# A lower bound from local energies: 8 electrons in 6 orbitals of propynal with its C3–H6 bond stretched to 2.35 Å

Propynal (C₃H₂O, SMILES C#CC=O, with its heavy atoms numbered from the left), with its C3–H6 bond stretched from 1.11 to 2.35 Å. It lies in the xy plane. Bond lengths in Å: C3–O 1.20. We keep 8 electrons in 6 atom-centred combinations of RHF/6-31G orbitals, and freeze the other 20. They are 1 = sp(O), 2 = sp(C3→H6), 3 = s(H6), 4 = pz(C3), 5 = pz(O), 6 = p(O). Only the Coulomb integrals (pp|qq) and the larger exchange integrals (pq|pq) are kept, and the mean field of the others is included in h. Off-diagonal elements of h that are smaller than 30 millihartree are dropped.

H = Σ h_pq E_pq + ½ Σ (pq|rs) (E_pq E_rs − δ_qr E_ps), where E_pq = a†_p↑ a_q↑ + a†_p↓ a_q↓. It is defined by these rounded integrals, in units of 10 millihartree, with h_pq = h_qp and (pq|rs) = (qp|rs) = (rs|pq). Any others are zero.
h11 = −467, h22 = −293, h33 = −183, h44 = −287, h55 = −434, h66 = −435, h12 = 4, h23 = −8, h26 = −13, h45 = −18
(11|11) = 89, (11|22) = 30, (11|33) = 16, (11|44) = 32, (11|55) = 75, (11|66) = 74, (22|22) = 66, (22|33) = 28, (22|44) = 56, (22|55) = 34, (22|66) = 34, (33|33) = 61, (33|44) = 23, (33|55) = 17, (33|66) = 18, (44|44) = 63, (44|55) = 36, (44|66) = 36, (55|55) = 82, (55|66) = 73, (66|66) = 80
(15|15) = 12, (16|16) = 11, (24|24) = 5, (56|56) = 4

Proved bounds are rounded outwards, and the gaps between them come from the printed numbers. Means, estimates and other approximate numbers below are rounded one at a time, so a list of them can miss its exact total in the last digit, and one that shows as zero may just be small. The bounds and gains that are used to compare choices come from unrounded coefficients, so a proof with rounded ones can differ from them. Choices that are combined are tuned again together, so their gains do not simply add.

The aim is to bound the lowest energy E with four up and four down electrons from below, using only a guess at the sizes of the ground state's amplitudes.

## A trial state

For an upper bound use a Gutzwiller state ψ. Start from the determinant with these molecular orbitals, given as unnormalized combinations of orbitals 1 to 6:
two electrons in each of (20, −1, 1, 0, 0, 0), (0, 4, 10, 0, 0, 1), (0, 0, 0, 13, 20, 0) and (0, 3, −4, 0, 0, 20)
Expand it in occupations of the original orbitals, and multiply each term by g_p for every doubly occupied p, with g = (0.95, 0.95, 0.15, 0.65, 0.65, 0.55).
Let z1 be the number of electrons in orbital 1 minus one, m1 its up electrons minus its down electrons, and so on. Summing exactly over the determinants of ψ gives, after rounding,
⟨z⟩ ≈ (1.00, 0.11, 0.03, −0.26, 0.26, 0.86)
⟨z²⟩ ≈ (1.00, 0.23, 0.13, 0.37, 0.37, 0.87)
The off-diagonal elements of h contribute −51.628 to its energy and the rest of H −1737.627, both rounded up, so E ≤ −1789.25.

## One square for each pair of determinants

Choose any positive number u_I for each determinant I. If H connects I and J by the element t, take the vector v = u_J |I⟩ ± u_I |J⟩, with the sign of t. The nonnegative operator |t| v v†/(u_I u_J) has that same element, and has |t| u_J/u_I and |t| u_I/u_J on its diagonal. Subtracting one of these for every such pair leaves a diagonal operator, with the values
e_I = H_II − Σ_J |H_IJ| u_J/u_I, summed over J ≠ I.
So E is at least the lowest of these local energies, which is Barta's inequality. The off-diagonal elements of H are the h_pq, for an electron that moves between p and q, and the exchange integrals (pq|pq), for two opposite spins that change places or a pair that moves. Measure the local energies from −1757, the lowest H_II, and write a determinant by what each orbital holds.

Taking every u = 1 gives Gershgorin's bound.

The lowest local energies are those of these determinants, and of any with the same sum:
|2↑↓↑↓2⟩: 0 − 2·18 − 2·8 − 13 − 4 = −69
|2↑↓↑2↓⟩: 3 − 2·13 − 18 − 2·8 − 4 = −61
|2↑↓↓↑2⟩: 5 − 2·18 − 2·8 − 13 − 5 − 4 = −69
So E ≥ −1757 − 69 = −1826. The mean local energy, weighted by u², is about 56.70.
That mean is the energy of u itself when the signs are ignored, so no choice of u can give a bound above it.

## Improving the guess

Raising u for a determinant raises its own local energy and lowers its neighbours'. So u should grow where the local energy is lowest. Take u to be a product of factors g^f, like a Jastrow factor, where each f is a simple function of the occupations. These are the families to try:
- each orbital's charge: z1, z2, z3, z4, z5, z6
- Gutzwiller factors: z1², z2², z3², z4², z5², z6²
- spins across the strong hops: m2 m3, m2 m6, m4 m5
- charges across the strong hops: z2 z3, z2 z6, z4 z5
- both ends of a strong hop charged: z2² z3², z2² z6², z4² z5²
- other pairs of charges: z1 z5, z1 z6, z2 z4, z2 z5, z4 z6, z5 z6
- other coupled spins: m1 m2, m1 m5, m1 m6, m2 m4, m5 m6
A family is promising if it accounts for much of the variation in the local energy. So each round shows the share of its variance, weighted by u², that a least-squares fit gains from the family. But the bound depends only on the lowest local energies, so a family helps only if it tells those determinants from their neighbours. The last column is the lowest local energy with that family added, when all the g are tuned to make it highest (computed, not proved). We take the best by that column, for up to four rounds. After each choice we tune the g with a preference for values near 1, round them, and then adjust them in steps of 0.01 to raise the bound. That preference, as well as the rounding, can leave the bound below the value in the table.

## Round 1

| family | share of the variance | lowest local energy |
| --- | --- | --- |
| each orbital's charge | 83% | −60.5 |
| Gutzwiller factors | 29% | −53.9 |
| spins across the strong hops | 5% | −60.0 |
| charges across the strong hops | 22% | −59.8 |
| both ends of a strong hop charged | 12% | −59.7 |
| other pairs of charges | 46% | −59.1 |
| other coupled spins | 6% | −69.0 |

Take Gutzwiller factors. Tuning, rounding and adjusting the g gives
u = 5.17^(z1²) · 1.04^(z2²) · 0.45^(z3²) · 0.97^(z4²) · 0.96^(z5²) · 1.11^(z6²)

The lowest local energies are those of these determinants, and of any with the same sum, where the ratios are shown rounded:
|2↑↓↑↓2⟩: 0 − 36·0.9312 − 13·0.9369 − 16·0.4680 − 4·0.2012 ≈ −54.00
|2↑↓↓↑2⟩: 5 − 36·0.9312 − 13·0.9369 − 16·0.4680 − 5·1.0000 − 4·0.2012 ≈ −54.00
|22↑02↓⟩: 7 − 36·1.074 − 13·1.067 − 5·1.000 − 8·0.433 ≈ −54.00
So E ≥ −1757 − 54 = −1811. The mean local energy, weighted by u², is about 26.64.

## Round 2

| family | share of the variance | lowest local energy |
| --- | --- | --- |
| each orbital's charge | 64% | −46.9 |
| spins across the strong hops | 2% | −53.7 |
| charges across the strong hops | 24% | −51.1 |
| both ends of a strong hop charged | 0% | −53.7 |
| other pairs of charges | 49% | −41.5 |
| other coupled spins | 0% | −53.7 |

Take other pairs of charges. Tuning, rounding and adjusting the g gives
u = 1.44^(z1²) · 0.87^(z2²) · 0.53^(z3²) · 0.72^(z4²) · 0.98^(z5²) · 1.23^(z6²) · 1.89^(z1 z5) · 1.63^(z1 z6) · 1.2^(z2 z4) · 1.45^(z2 z5) · 1.29^(z4 z6)

The lowest local energies are those of these determinants, and of any with the same sum, where the ratios are shown rounded:
|2↑↓↑↓2⟩: 0 − 18·1.0338 − 18·0.4816 − 16·0.4611 − 13·0.4339 − 4·0.3707 ≈ −41.78
|2↑↓↓↑2⟩: 5 − 18·1.0338 − 18·0.4816 − 16·0.4611 − 13·0.4339 − 5·1.0000 − 4·0.3707 ≈ −41.78
|002222⟩: 169 − 12·5.5861 − 16·3.7736 − 26·2.0546 − 11·2.1466 − 5·1.2634 ≈ −41.76
So E ≥ −1757 − 41.78 = −1798.78. The mean local energy, weighted by u², is about 1.70.

## Round 3

| family | share of the variance | lowest local energy |
| --- | --- | --- |
| each orbital's charge | 35% | −37.0 |
| spins across the strong hops | 4% | −41.2 |
| charges across the strong hops | 23% | −40.0 |
| both ends of a strong hop charged | 1% | −41.1 |
| other coupled spins | 2% | −40.8 |

Take each orbital's charge. Tuning, rounding and adjusting the g gives
u = 3.67^(z1²) · 0.39^(z3²) · 0.77^(z4²) · 0.85^(z5²) · 0.9^(z6²) · 0.86^(z1 z5) · 1.07^(z1 z6) · 1.11^(z2 z4) · 1.24^(z2 z5) · 1.25^(z4 z6) · 0.82^(z5 z6) · 2.12^(z1) · 0.71^(z2) · 0.82^(z3) · 0.45^(z4) · 1.12^(z5) · 1.6^(z6)

The lowest local energies are those of these determinants, and of any with the same sum, where the ratios are shown rounded:
|2↑↓↑↓2⟩: 0 − 18·0.919 − 18·0.466 − 13·0.461 − 8·0.450 − 8·0.338 − 4·0.085 ≈ −37.57
|2↑↓↓↑2⟩: 5 − 18·0.919 − 18·0.466 − 13·0.461 − 5·1.000 − 8·0.450 − 8·0.338 − 4·0.085 ≈ −37.57
|220022⟩: 42 − 16·2.651 − 36·0.974 − 5·0.408 ≈ −37.52
So E ≥ −1757 − 37.57 = −1794.57. The mean local energy, weighted by u², is about −20.08.

## Round 4

| family | share of the variance | lowest local energy |
| --- | --- | --- |
| spins across the strong hops | 28% | −37.0 |
| charges across the strong hops | 10% | −36.8 |
| both ends of a strong hop charged | 5% | −37.0 |
| other coupled spins | 8% | −37.0 |

Take charges across the strong hops. Tuning, rounding and adjusting the g gives
u = 2.63^(z1²) · 0.74^(z2²) · 0.36^(z3²) · 0.69^(z4²) · 0.69^(z5²) · 0.99^(z6²) · 1.28^(z1 z6) · 0.88^(z2 z4) · 0.99^(z2 z5) · 1.29^(z4 z6) · 0.85^(z5 z6) · 1.87^(z1) · 0.92^(z2) · 0.87^(z3) · 0.52^(z4) · 1.11^(z5) · 1.18^(z6) · 0.67^(z2 z3) · 0.83^(z2 z6) · 0.74^(z4 z5)

The lowest local energies are those of these determinants, and of any with the same sum, where the ratios are shown rounded:
|2↑↓↑↓2⟩: 0 − 18·0.90 − 18·0.46 − 13·0.46 − 8·0.45 − 8·0.35 − 4·0.09 ≈ −37.22
|2↑↓↓↑2⟩: 5 − 18·0.90 − 18·0.46 − 13·0.46 − 5·1.00 − 8·0.45 − 8·0.35 − 4·0.09 ≈ −37.22
|22↑02↓⟩: 7 − 36·0.6472 − 13·1.2864 − 8·0.4089 − 5·0.1785 ≈ −37.19
So E ≥ −1757 − 37.22 = −1794.22. The mean local energy, weighted by u², is about −22.62.

## Where the slack is

The bound is about 4.97 below the upper bound. In ψ the squares account for 3.01 of that, and local energies above the lowest for 1.95. Rounding accounts for the remaining 0.01. A perfect u would give about −1790.98 (computed, not proved), which is the lowest energy if every off-diagonal element of H is made negative. The rest of the way to E is the price of ignoring the signs, which can't all be favourable around every loop of moves.

## Result

So −1794.22 ≤ E ≤ −1789.25 is proved for this Hamiltonian. The window is 4.97 wide (about 50 millihartree). Diagonalizing in floating point gives E ≈ −1790.93, which isn't part of the proof.

# The same method for one C–N σ bond and one N–N σ bond of methylhydrazine with its N2–N3 bond stretched to 1.65 Å

Methylhydrazine (CH₆N₂, SMILES CNN, with its heavy atoms numbered from the left), with its N2–N3 bond stretched from 1.42 to 1.65 Å. Bond lengths in Å: C–N2 1.45. We keep 4 electrons in 4 atom-centred combinations of RHF/cc-pVDZ orbitals, and freeze the other 22. They are 1 = sp(N2→N3), 2 = sp(N3→N2), 3 = sp(C→N2), 4 = sp(N2→C). Only the Coulomb integrals (pp|qq) and the larger exchange integrals (pq|pq) are kept, and the mean field of the others is included in h.

H = Σ h_pq E_pq + ½ Σ (pq|rs) (E_pq E_rs − δ_qr E_ps), where E_pq = a†_p↑ a_q↑ + a†_p↓ a_q↓. It is defined by these rounded integrals, in units of 10 millihartree, with h_pq = h_qp and (pq|rs) = (qp|rs) = (rs|pq). Any others are zero.
h11 = −210, h22 = −160, h33 = −156, h44 = −224, h12 = −28, h14 = −10, h23 = −4, h24 = −4, h34 = −46
(11|11) = 83, (11|22) = 44, (11|33) = 39, (11|44) = 72, (22|22) = 81, (22|33) = 25, (22|44) = 35, (33|33) = 77, (33|44) = 52, (44|44) = 95
(14|14) = 7

The aim is to bound the lowest energy E with two up and two down electrons from below, using only a guess at the sizes of the ground state's amplitudes.

## A trial state

For an upper bound use a Gutzwiller state ψ. Start from the determinant with these molecular orbitals, given as unnormalized combinations of orbitals 1 to 4:
two electrons in each of (14, 20, −1, 0) and (1, 0, 20, 20)
Expand it in occupations of the original orbitals, and multiply each term by g_p for every doubly occupied p, with g = (1, 0.5, 0.7, 1).
Summing exactly over the determinants of ψ gives, after rounding,
⟨z⟩ ≈ (−0.01, 0.01, −0.14, 0.14)
⟨z²⟩ ≈ (0.33, 0.33, 0.43, 0.43)
The off-diagonal elements of h contribute −142.93 to its energy and the rest of H −462.09, both rounded up, so E ≤ −605.02.

## One square for each pair of determinants

The off-diagonal elements of H are the h_pq, for an electron that moves between p and q, and the exchange integrals (pq|pq), for two opposite spins that change places or a pair that moves. Measure the local energies from −490, the lowest H_II, and write a determinant by what each orbital holds.

Taking every u = 1 gives Gershgorin's bound.

The lowest local energies are those of these determinants, and of any with the same sum:
|↑↓↓↑⟩: 0 − 2·46 − 2·28 − 2·4 = −156
|↑↓↑↓⟩: 7 − 2·46 − 2·28 − 2·10 − 2·4 − 7 = −176
|↑↓02⟩: 18 − 2·46 − 2·28 − 10 − 2·4 = −148
So E ≥ −490 − 176 = −666. The mean local energy, weighted by u², is about −81.61.

## Improving the guess

Take u to be a product of factors g^f, like a Jastrow factor, where each f is a simple function of the occupations. These are the families to try:
- each orbital's charge: z1, z2, z3, z4
- Gutzwiller factors: z1², z2², z3², z4²
- spins across the strong hops: m1 m2, m3 m4
- charges across the strong hops: z1 z2, z3 z4
- both ends of a strong hop charged: z1² z2², z3² z4²
- other pairs of charges: z1 z3, z1 z4, z2 z3, z2 z4
- other coupled spins: m1 m4, m2 m3, m2 m4
The last column is the lowest local energy with that family added, when all the g are tuned to make it highest (computed, not proved).

## Round 1

| family | share of the variance | lowest local energy |
| --- | --- | --- |
| each orbital's charge | 5% | −176.0 |
| Gutzwiller factors | 19% | −161.2 |
| spins across the strong hops | 47% | −157.7 |
| charges across the strong hops | 33% | −164.4 |
| both ends of a strong hop charged | 0% | −163.6 |
| other pairs of charges | 70% | −161.9 |
| other coupled spins | 13% | −157.6 |

Take other coupled spins. Tuning, rounding and adjusting the g gives
u = 0.98^(m1 m4) · 2.29^(m2 m3) · 2.27^(m2 m4)

The lowest local energies are those of these determinants, and of any with the same sum, where the ratios are shown rounded:
|↑↓↓↑⟩: 0 − 156·1.0115 ≈ −157.79
|↑↓↑↓⟩: 7 − 148·0.9886 − 20·0.4317 − 8·1.0088 − 7·0.1941 ≈ −157.38
|↑↑↓↓⟩: 7 − 20·2.2246 − 8·5.1983 − 8·5.0943 − 7·5.1529 ≈ −155.90
So E ≥ −490 − 157.8 = −647.8. The mean local energy, weighted by u², is about −81.42.

## Round 2

| family | share of the variance | lowest local energy |
| --- | --- | --- |
| each orbital's charge | 4% | −157.6 |
| Gutzwiller factors | 49% | −145.9 |
| spins across the strong hops | 48% | −147.7 |
| charges across the strong hops | 28% | −149.9 |
| both ends of a strong hop charged | 6% | −149.2 |
| other pairs of charges | 75% | −149.7 |

Take Gutzwiller factors. Tuning, rounding and adjusting the g gives
u = 1.55^(m1 m4) · 1.5^(m2 m3) · 2.4^(m2 m4) · 1.67^(z1²) · 0.55^(z2²) · 1.64^(z3²) · 0.58^(z4²)

The lowest local energies are those of these determinants, and of any with the same sum, where the ratios are shown rounded:
|↑↓↓↑⟩: 0 − 92·0.982 − 56·0.948 − 8·0.329 ≈ −146.06
|↑↓02⟩: 18 − 56·0.919 − 46·1.085 − 46·1.018 − 10·1.200 − 4·0.612 − 4·0.335 ≈ −145.99
|0202⟩: 38 − 92·1.0513 − 56·1.0887 − 20·0.6661 − 7·1.0000 − 8·0.7391 ≈ −145.92
So E ≥ −490 − 146.07 = −636.07. The mean local energy, weighted by u², is about −85.39.

## Round 3

| family | share of the variance | lowest local energy |
| --- | --- | --- |
| each orbital's charge | 4% | −138.7 |
| spins across the strong hops | 0% | −145.9 |
| charges across the strong hops | 32% | −136.0 |
| both ends of a strong hop charged | 0% | −138.0 |
| other pairs of charges | 34% | −128.4 |

Take other pairs of charges. Tuning, rounding and adjusting the g gives
u = 1.67^(m1 m4) · 1.69^(m2 m3) · 2.81^(m2 m4) · 1.01^(z1²) · 0.73^(z2²) · 1.15^(z3²) · 0.8^(z4²) · 1.52^(z1 z3) · 1.71^(z1 z4) · 1.69^(z2 z3) · 2.15^(z2 z4)

The lowest local energies are those of these determinants, and of any with the same sum, where the ratios are shown rounded:
|↑↓02⟩: 18 − 46·1.0917 − 46·1.0822 − 28·0.8338 − 28·0.6520 − 10·0.2956 − 4·0.3233 − 4·0.2952 ≈ −129.03
|0202⟩: 38 − 92·0.9612 − 56·1.1994 − 20·0.3878 − 8·0.3645 − 7·0.0936 ≈ −128.92
|2200⟩: 90 − 20·4.1414 − 7·10.6798 − 8·3.8928 − 8·3.7862 ≈ −129.02
So E ≥ −490 − 129.04 = −619.04. The mean local energy, weighted by u², is about −116.16.

## Round 4

| family | share of the variance | lowest local energy |
| --- | --- | --- |
| each orbital's charge | 47% | −121.4 |
| spins across the strong hops | 0% | −128.4 |
| charges across the strong hops | 0% | −128.4 |
| both ends of a strong hop charged | 3% | −126.7 |

Take each orbital's charge. Tuning, rounding and adjusting the g gives
u = 1.66^(m1 m4) · 1.63^(m2 m3) · 2.71^(m2 m4) · 0.97^(z1²) · 0.76^(z2²) · 1.02^(z3²) · 0.82^(z4²) · 1.61^(z1 z3) · 1.68^(z1 z4) · 1.71^(z2 z3) · 2.03^(z2 z4) · 1.05^(z1) · 1.07^(z2) · 0.87^(z3) · 1.04^(z4)

The lowest local energies are those of these determinants, and of any with the same sum, where the ratios are shown rounded:
|↑↓↓↑⟩: 0 − 46·1.001 − 46·0.701 − 28·0.752 − 28·0.725 − 4·0.316 − 4·0.299 ≈ −122.11
|2002⟩: 74 − 92·1.13786 − 56·1.57263 − 8·0.43047 ≈ −122.19
|0022⟩: 110 − 20·4.1985 − 7·10.8882 − 8·5.4398 − 8·3.5527 ≈ −122.13
So E ≥ −490 − 122.2 = −612.2. The mean local energy, weighted by u², is about −117.68.

## Where the slack is

The bound is about 7.18 below the upper bound. In ψ the squares account for 6.12 of that, and local energies above the lowest for 1.06. A perfect u would make all the local energies equal, and give about −609.07 (computed, not proved), which is the lowest energy if every off-diagonal element of H is made negative. The rest of the way to E is the price of ignoring the signs, which can't all be favourable around every loop of moves.

## Result

So −612.20 ≤ E ≤ −605.02 is proved for this Hamiltonian. The window is 7.18 wide (about 72 millihartree). Diagonalizing in floating point gives E ≈ −605.49, which isn't part of the proof.

# The same method for one C–N σ bond and one N–N σ bond of methylhydrazine with its N2–N3 bond stretched to 2.90 Å

Methylhydrazine (CH₆N₂, SMILES CNN, with its heavy atoms numbered from the left), with its N2–N3 bond stretched from 1.42 to 2.90 Å. Bond lengths in Å: C–N2 1.45. We keep 4 electrons in 4 atom-centred combinations of RHF/cc-pVDZ orbitals, and freeze the other 22. They are 1 = p(N2→N3), 2 = p(N3→N2), 3 = sp(C→N2), 4 = sp(N2→C). Only the Coulomb integrals (pp|qq) and the larger exchange integrals (pq|pq) are kept, and the mean field of the others is included in h. Off-diagonal elements of h that are smaller than 20 millihartree are dropped.

H = Σ h_pq E_pq + ½ Σ (pq|rs) (E_pq E_rs − δ_qr E_ps), where E_pq = a†_p↑ a_q↑ + a†_p↓ a_q↓. It is defined by these rounded integrals, in units of 10 millihartree, with h_pq = h_qp and (pq|rs) = (qp|rs) = (rs|pq). Any others are zero.
h11 = −171, h22 = −105, h33 = −148, h44 = −203, h12 = −5, h13 = 2, h14 = −3, h34 = −45
(11|11) = 66, (11|22) = 22, (11|33) = 39, (11|44) = 67, (22|22) = 64, (22|33) = 17, (22|44) = 20, (33|33) = 77, (33|44) = 52, (44|44) = 94
(14|14) = 6

The aim is to bound the lowest energy E with two up and two down electrons from below, using only a guess at the sizes of the ground state's amplitudes.

## A trial state

For an upper bound use a Gutzwiller state ψ. Start from the determinant with these molecular orbitals, given as unnormalized combinations of orbitals 1 to 4:
two electrons in each of (14, 50, −1, 0) and (1, 0, 48, 50)
Expand it in occupations of the original orbitals, and multiply each term by g_p for every doubly occupied p, with g = (0.75, 0.05, 0.75, 0.95).
Summing exactly over the determinants of ψ gives, after rounding,
⟨z⟩ ≈ (0.00, −0.01, −0.13, 0.13)
⟨z²⟩ ≈ (0.04, 0.04, 0.43, 0.43)
The off-diagonal elements of h contribute −91.97 to its energy and the rest of H −399.45, both rounded up, so E ≤ −491.42.

## One square for each pair of determinants

The off-diagonal elements of H are the h_pq, for an electron that moves between p and q, and the exchange integrals (pq|pq), for two opposite spins that change places or a pair that moves. Measure the local energies from −416, the lowest H_II, and write a determinant by what each orbital holds.

Taking every u = 1 gives Gershgorin's bound.

The lowest local energies are those of these determinants, and of any with the same sum:
|↑↓↓↑⟩: 0 − 2·45 − 2·5 − 2·2 = −104
|↑↓↑↓⟩: 6 − 2·45 − 2·5 − 2·3 − 6 = −106
|↑↓02⟩: 18 − 2·45 − 2·5 − 3 − 2 = −87
So E ≥ −416 − 106 = −522. The mean local energy, weighted by u², is about −32.92.

## Improving the guess

Take u to be a product of factors g^f, like a Jastrow factor, where each f is a simple function of the occupations. These are the families to try:
- each orbital's charge: z1, z2, z3, z4
- Gutzwiller factors: z1², z2², z3², z4²
- spins across the strong hops: m3 m4
- charges across the strong hops: z3 z4
- both ends of a strong hop charged: z3² z4²
- other pairs of charges: z1 z2, z1 z3, z1 z4, z2 z4
- other coupled spins: m1 m2, m1 m3, m1 m4
The last column is the lowest local energy with that family added, when all the g are tuned to make it highest (computed, not proved).

## Round 1

| family | share of the variance | lowest local energy |
| --- | --- | --- |
| each orbital's charge | 6% | −106.0 |
| Gutzwiller factors | 34% | −91.7 |
| spins across the strong hops | 31% | −96.1 |
| charges across the strong hops | 18% | −97.2 |
| both ends of a strong hop charged | 1% | −97.2 |
| other pairs of charges | 48% | −94.3 |
| other coupled spins | 37% | −92.5 |

Take Gutzwiller factors. Tuning, rounding and adjusting the g gives
u = 0.6^(z1²) · 1.1^(z2²) · 0.76^(z3²) · 1.18^(z4²)

The lowest local energies are those of these determinants, and of any with the same sum, where the ratios are shown rounded:
|↑↓↑↓⟩: 6 − 90·0.8968 − 10·0.6600 − 6·1.0000 − 6·0.7080 ≈ −91.56
|↑↓02⟩: 18 − 90·1.1151 − 10·0.6600 − 2·0.7895 − 3·0.5085 ≈ −92.06
|0202⟩: 38 − 90·1.11508 − 10·1.51515 − 6·1.41243 − 6·1.00000 ≈ −91.98
So E ≥ −416 − 92.07 = −508.07. The mean local energy, weighted by u², is about −29.19.

## Round 2

| family | share of the variance | lowest local energy |
| --- | --- | --- |
| each orbital's charge | 4% | −84.8 |
| spins across the strong hops | 24% | −88.5 |
| charges across the strong hops | 18% | −88.2 |
| both ends of a strong hop charged | 5% | −87.5 |
| other pairs of charges | 21% | −85.5 |
| other coupled spins | 24% | −87.6 |

Take each orbital's charge. Tuning, rounding and adjusting the g gives
u = 0.61^(z1²) · 1.03^(z2²) · 0.73^(z3²) · 1.12^(z4²) · 1.02^(z1) · 1.05^(z2) · 0.89^(z3) · 1.05^(z4)

The lowest local energies are those of these determinants, and of any with the same sum, where the ratios are shown rounded:
|↑↓↑↓⟩: 6 − 45·0.9646 − 45·0.6930 − 6·1.0000 − 5·0.6468 − 5·0.6103 − 3·0.7033 − 3·0.6637 ≈ −84.98
|0202⟩: 38 − 90·1.0367 − 10·1.5461 − 6·1.4219 − 6·0.9437 ≈ −84.96
|↑↓20⟩: 55 − 90·1.443 − 5·0.647 − 5·0.610 − 2·0.958 − 3·0.561 ≈ −84.75
So E ≥ −416 − 84.98 = −500.98. The mean local energy, weighted by u², is about −32.96.

## Round 3

| family | share of the variance | lowest local energy |
| --- | --- | --- |
| spins across the strong hops | 25% | −81.7 |
| charges across the strong hops | 22% | −81.4 |
| both ends of a strong hop charged | 6% | −80.6 |
| other pairs of charges | 24% | −79.0 |
| other coupled spins | 26% | −80.6 |

Take other pairs of charges. Tuning, rounding and adjusting the g gives
u = 0.42^(z1²) · 0.53^(z2²) · 0.85^(z3²) · 0.97^(z4²) · 1.01^(z1) · 1.14^(z2) · 0.87^(z3) · 1.02^(z4) · 0.79^(z1 z2) · 1.62^(z1 z3) · 1.87^(z1 z4) · 1.35^(z2 z4)

The lowest local energies are those of these determinants, and of any with the same sum, where the ratios are shown rounded:
|↑↓↑↓⟩: 6 − 45·0.96666 − 45·0.70325 − 6·1.00000 − 5·0.31804 − 5·0.24964 − 3·0.22002 − 3·0.21573 ≈ −79.29
|↑↓02⟩: 18 − 90·1.0345 − 5·0.3720 − 5·0.2135 − 3·0.2647 − 2·0.2276 ≈ −79.28
|0202⟩: 38 − 90·0.8845 − 10·2.6885 − 6·1.6418 − 6·0.1279 ≈ −79.11
So E ≥ −416 − 79.3 = −495.3. The mean local energy, weighted by u², is about −53.45.

## Round 4

| family | share of the variance | lowest local energy |
| --- | --- | --- |
| spins across the strong hops | 52% | −77.8 |
| charges across the strong hops | 0% | −79.0 |
| both ends of a strong hop charged | 0% | −78.0 |
| other coupled spins | 52% | −76.4 |

Take other coupled spins. Tuning, rounding and adjusting the g gives
u = 0.56^(z1²) · 0.76^(z2²) · 0.81^(z3²) · 1.03^(z4²) · 0.99^(z1) · 1.08^(z2) · 0.88^(z3) · 1.04^(z4) · 0.62^(z1 z2) · 1.65^(z1 z3) · 1.77^(z1 z4) · 1.25^(z2 z4) · 0.37^(m1 m2) · 1.23^(m1 m3) · 1.27^(m1 m4)

The lowest local energies are those of these determinants, and of any with the same sum, where the ratios are shown rounded:
|↑↓↓↑⟩: 0 − 45·0.95494 − 45·0.68371 − 5·0.26835 − 5·0.22549 − 2·0.11083 − 2·0.08757 ≈ −76.61
|↑↓↑↓⟩: 6 − 45·1.018 − 45·0.729 − 5·0.286 − 5·0.240 − 6·0.090 − 3·0.131 − 3·0.119 ≈ −76.54
|↑↓02⟩: 18 − 45·1.04719 − 45·0.98226 − 5·0.32286 − 5·0.19980 − 3·0.11606 − 2·0.12846 ≈ −76.54
So E ≥ −416 − 76.61 = −492.61. The mean local energy, weighted by u², is about −73.51.

## Where the slack is

The bound is about 1.19 below the upper bound. In ψ the squares account for 0.95 of that, and local energies above the lowest for 0.24. A perfect u would make all the local energies equal, and give about −492.06 (computed, not proved), which is the lowest energy if every off-diagonal element of H is made negative. The rest of the way to E is the price of ignoring the signs, which can't all be favourable around every loop of moves.

## Result

So −492.61 ≤ E ≤ −491.42 is proved for this Hamiltonian. The window is 1.19 wide (about 12 millihartree). Diagonalizing in floating point gives E ≈ −491.76, which isn't part of the proof.